Bounds on the magnetization curve of the spin-1 Heisenberg antiferromagnet on the tetragonal lattice, J = (1, 2/3)

Spins 1 sit on the infinite tetragonal lattice (square layers in a simple stack). Its 3D cell has one site (A), and A(1,0,0) is A shifted by (1,0,0) cells. Each cell's three bonds form two symmetry classes:
class 1, J₁ = 1: A–A(1,0,0), A–A(0,1,0) (in a layer, making sheets)
class 2, J₂ = 2/3: A–A(0,0,1) (between layers, making chains)
H = Σ J Sᵢ·Sⱼ − h Σ Sᶻᵢ counts each bond once, with ħ = 1. Bound the ground-state energy per site e at every h ≥ 0, and the field h* at which all spins become polarized.

Decimal bounds and ranges are rounded outwards (lower ends down, upper ends up). Gaps and the trial energy's size come from the rounded bounds.

Let c₁, c₂ be the mean of ⟨S·S⟩ over each class, and m that of ⟨Sᶻ⟩. Then e = 2c₁ + (2/3)c₂ − hm. A piece with total spin T has Tᶻ ≤ T, so any rising line under its levels, plotted against T, is an operator inequality in Tᶻ. Averaged over the piece's symmetry copies, it holds for these means in any state. S₁, S₂, … are a piece's spins as listed, and a sum of spins shares its letter with its quantum number.

The bond A–A(1,0,0) has levels −2, −1, 1 at T = 0, 1, 2, so c₁ ≥ max[−2, 2m − 2, 4m − 3].
The bond A–A(0,0,1) likewise gives c₂ ≥ max[−2, 2m − 2, 4m − 3].
(a) On the square {A, A(1,1,0), A(1,0,0), A(0,1,0)} (opposite corners first), K = S₁+S₂, L = S₃+S₄ and T = K+L give K·L = (1/2)T(T+1) − (1/2)L(L+1) − (1/2)K(K+1). Its lowest level for each T is −6, −5, −3, 0, 4 at T = 0, 1, 2, 3, 4, and Tᶻ averages to 4m. So
  4c₁ ≥ max[−6, 4m − 6, 8m − 7, 12m − 9, 16m − 12].
(b) On the six-arm star {A, A(1,0,0), A(−1,0,0), A(0,1,0), A(0,−1,0), A(0,0,1), A(0,0,−1)}, K = S₂+…+S₇ and T = S₁+K give S₁·K = (1/2)T(T+1) − (1/2)K(K+1) − 1. Its lowest level for each T is −2, −3, −4, −5, −6, −7, −1, 6 at T = 0, 1, 2, 3, 4, 5, 6, 7, and Tᶻ averages to 7m. So
  4c₁ + 2c₂ ≥ max[−7, 42m − 37, 49m − 43].
(c) The square {A, A(1,0,1), A(1,0,0), A(0,0,1)} (opposite corners first) has the levels of (a), and Tᶻ averages to 4m. So
  2c₁ + 2c₂ ≥ max[−6, 4m − 6, 8m − 7, 12m − 9, 16m − 12].

Minimizing e under these, with c₁ ≤ 1, c₂ ≤ 1 and |m| ≤ 1, gives a broken line:
h | optimal c₁, c₂ | optimal m | e ≥
0 to 2/3 | −3/2, −1/2 | 0 | −10/3
2/3 to 4/3 | −5/4, −1 | 1/4 | −19/6 − (1/4)h
4/3 to 16/3 | −7/6, −7/6 | 7/24 | −28/9 − (7/24)h
16/3 to 8 | −3/4, −3/4 | 1/2 | −2 − (1/2)h
8 to 32/3 | 0, 0 | 3/4 | −(3/4)h
above 32/3 | 1, 1 | 1 | 8/3 − h
As e is concave in h, and its slope is at least −1, only the corners need proof, each by a positive combination of the inequalities. For example:
  h = 0: e = (2/3)c₁ + (2/3)(2c₁ + c₂) ≥ −1 − 7/3 = −10/3
  h = 16/3: e = (4/3)(c₁ − 2m) + (2/3)(c₁ + c₂ − 4m) ≥ −7/3 − 7/3 = −14/3
  h = 32/3: e = 2(c₁ − 4m) + (2/3)(c₂ − 4m) ≥ −6 − 2 = −8

Trial states give upper bounds. In the cone state the spins have an azimuth advancing by 180°, 180° and 180° per cell along the axes, and one polar angle θ. So e ≤ −(8/3) sin²θ + (8/3) cos²θ − h cos θ, which is least at cos θ = (3/32)h, up to 1.
State 1 has all spins up: c₁ = 1, c₂ = 1 and m = 1, so e ≤ 8/3 − h.

The pieces are added one at a time below. Gaps are relative to 2.666, the size of the trial energy at h = 0. The last column is what the inequalities allow once e is at most the trial energy, before that is rounded.
h | e ≥ from bonds | with (a) | with (b) | with (c) | e ≤ | gap | m over its saturated value
0 | −5.334 | −4.334 | −3.334 | −3.334 | −2.666 (cone) | 25% | ≤ 0.38
2 | −5.334 | −4.334 | −3.723 | −3.695 | −2.854 (cone) | 32% | ≤ 0.53
4 | −5.334 | −4.500 | −4.389 | −4.278 | −3.416 (cone) | 32% | 0.02 to 0.65
6 | −5.667 | −5.167 | −5.167 | −5.000 | −4.354 (cone) | 24% | 0.19 to 0.79
8 | −6.667 | −6.167 | −6.167 | −6.000 | −5.666 (cone) | 13% | 0.37 to 0.88
10 | −7.667 | −7.500 | −7.500 | −7.500 | −7.354 (cone) | 5.5% | 0.67 to 0.97

Above h = 32/3 the lower bound equals the polarized state's energy, so h* ≤ 32/3 < 10.667. The cone is lower than that state up to h = 32/3. So h* = 32/3 exactly.